Bottom of the lowest band, from local energies, in an orthorhombic lattice with space group Pnma

A particle in the infinite continuum has H = −∇² + V, where

V = 1.5 C₁ − C₂ − 0.8 C₃
C₁ = cos x cos z
C₂ = sin y sin z
C₃ = sin 2x sin y

The coordinates are the phases bᵢ·r of the cell's reciprocal basis, so ∇² = ∂x² + 1.5∂y² + 2∂z², with energies in units of ħ²b₁²/2m. Reciprocal vectors G = (h, j, l) have integer entries, and |G|² = h² + 1.5j² + 2l². Bound the least energy E₀, which is measured from V's mean.

Bounds are rounded outwards (lower ones down, upper ones up). Percentages come from the printed numbers.

Term by term V ≥ −(1.5×1 + 1×1 + 0.8×1) = −3.3, and subdividing the cell proves V ≥ v = −2.34. To improve on E₀ ≥ −2.34, write H = (∇ + ∇S)†·(∇ + ∇S) + ε, with S real and periodic. Here ε = V + ∇²S − |∇S|² is the local energy of exp(−S). The first term is nonnegative and annihilates exp(−S), so min ε ≤ E₀ ≤ max ε (Barta).

Build S from C₁, C₂ and C₃. Each symmetrized wave C below has −∇²C = tC, so its coefficient in ∇Cᵢ·∇Cⱼ is that in CᵢCⱼ times (tᵢ + tⱼ − t)/2.

wave | t | size at most
C₁ | 3 | 1
C₂ | 3.5 | 1
C₃ | 5.5 | 1
C₄ = cos 2x | 4 | 1
C₅ = sin x sin y cos z | 4.5 | 1
C₆ = sin 2x sin z | 6 | 1
C₇ = cos 2y | 6 | 1
C₈ = cos 2z | 8 | 1
C₉ = cos x sin y sin 2z | 10.5 | 1
C₁₀ = sin 2x cos 2y sin z | 12 | 1
C₁₁ = cos 2x cos 2z | 12 | 1
C₁₂ = sin 3x sin y cos z | 12.5 | 1
C₁₃ = cos 2y cos 2z | 14 | 1
C₁₄ = cos 4x | 16 | 1
C₁₅ = cos 4x cos 2y | 22 | 1

C₁² = 1/4 + (1/4) C₄ + (1/4) C₈ + (1/4) C₁₁, so |∇C₁|² = 3/4 + (1/4) C₄ − (1/4) C₈ − (3/4) C₁₁
C₁C₂ = (1/2) C₉, so ∇C₁·∇C₂ = −C₉
C₁C₃ = (1/2) C₅ + (1/2) C₁₂, so ∇C₁·∇C₃ = C₅ − C₁₂
C₂² = 1/4 − (1/4) C₇ − (1/4) C₈ + (1/4) C₁₃, so |∇C₂|² = 7/8 − (1/8) C₇ + (1/8) C₈ − (7/8) C₁₃
C₂C₃ = (1/2) C₆ − (1/2) C₁₀, so ∇C₂·∇C₃ = (3/4) C₆ + (3/4) C₁₀
C₃² = 1/4 − (1/4) C₇ − (1/4) C₁₄ + (1/4) C₁₅, so |∇C₃|² = 11/8 − (5/8) C₇ + (5/8) C₁₄ − (11/8) C₁₅

For S = s₁C₁ + s₂C₂ + s₃C₃, ε has mean −0.75 s₁² − 0.875 s₂² − 1.375 s₃², and its terms include C₁ times 1.5 − 3 s₁, C₂ times −1 − 3.5 s₂ and C₃ times −0.8 − 5.5 s₃.

The coefficients 0.5, −2/7 and −8/55 would make ∇²S cancel V. Tuned for a term-by-term estimate, S = 0.47 C₁ − 0.28 C₂ − 0.14 C₃ gives
ε = −0.261225 + 0.09 C₁ − 0.02 C₂ − 0.03 C₃ − 0.055225 C₄ + 0.1316 C₅ − 0.0588 C₆ + 0.02205 C₇ + 0.045425 C₈ − 0.2632 C₉ − 0.0588 C₁₀ + 0.165675 C₁₁ − 0.1316 C₁₂ + 0.0686 C₁₃ − 0.01225 C₁₄ + 0.02695 C₁₅.
The waves add up to at most 1.1802 in size, so E₀ ≥ −1.442.

Tuned for the true minimum, S = 0.37 C₁ − 0.22 C₂ − 0.13 C₃ gives
ε = −0.1682625 + 0.39 C₁ − 0.23 C₂ − 0.085 C₃ − 0.034225 C₄ + 0.0962 C₅ − 0.0429 C₆ + 0.0166125 C₇ + 0.028175 C₈ − 0.1628 C₉ − 0.0429 C₁₀ + 0.102675 C₁₁ − 0.0962 C₁₂ + 0.04235 C₁₃ − 0.0105625 C₁₄ + 0.0232375 C₁₅.
At (0, π/2, π/2), ε ≈ −0.571, and subdivision proves −0.597 ≤ ε ≤ 0.49 everywhere.

Since min ε is concave in S, it can be maximized numerically, and then proved by subdivision. The listed waves join S in order of their terms' sizes in the last ε above. The shortfall is measured from the upper end of −0.2784 ≤ E₀ ≤ −0.2783, which Ritz's method and a Schur complement give in 567 fully symmetric functions (the ground state is positive, so it has that symmetry).

waves in S | rounded coefficients of C₁, C₂, C₃ | E₀ ≥ | relative shortfall | time
C₁, C₂ and C₃ | 0.37, −0.22, −0.14 | −0.591 | 112% | 73 ms
+ C₉, C₁₁ | 0.45, −0.25, −0.13 | −0.485 | 74% | 0.1 s
+ C₅, C₆, C₁₂ | 0.46, −0.27, −0.14 | −0.435 | 56% | 0.3 s
+ C₄, C₇, C₈, C₁₀, C₁₃, C₁₄, C₁₅ | 0.47, −0.27, −0.14 | −0.325 | 17% | 3.9 s
+ 15 more from the previous row's ε | 0.48, −0.28, −0.14 | −0.293 | 5.3% | 0.96 s

The dual of the first row minimizes the energy over densities subject only to the uncertainty relation ⟨−∇²⟩ ≥ (9/4) ⟨C₁⟩²/⟨3/4 + (1/4) C₄ − (1/4) C₈ − (3/4) C₁₁⟩ and those for other mixtures of C₁, C₂ and C₃. These means are uncertified:

mean of | relaxed density | ground state
C₁ | −0.33 | −0.23
C₂ | 0.21 | 0.13
C₃ | 0.34 | 0.08
−∇² | 0.39 | 0.26

Second-order perturbation theory gives −1.5²×(1/4)/3 − 1²×(1/4)/3.5 − 0.8²×(1/4)/5.5 ≈ −0.28802, which is provably too low, by about 3.5% of |E₀|.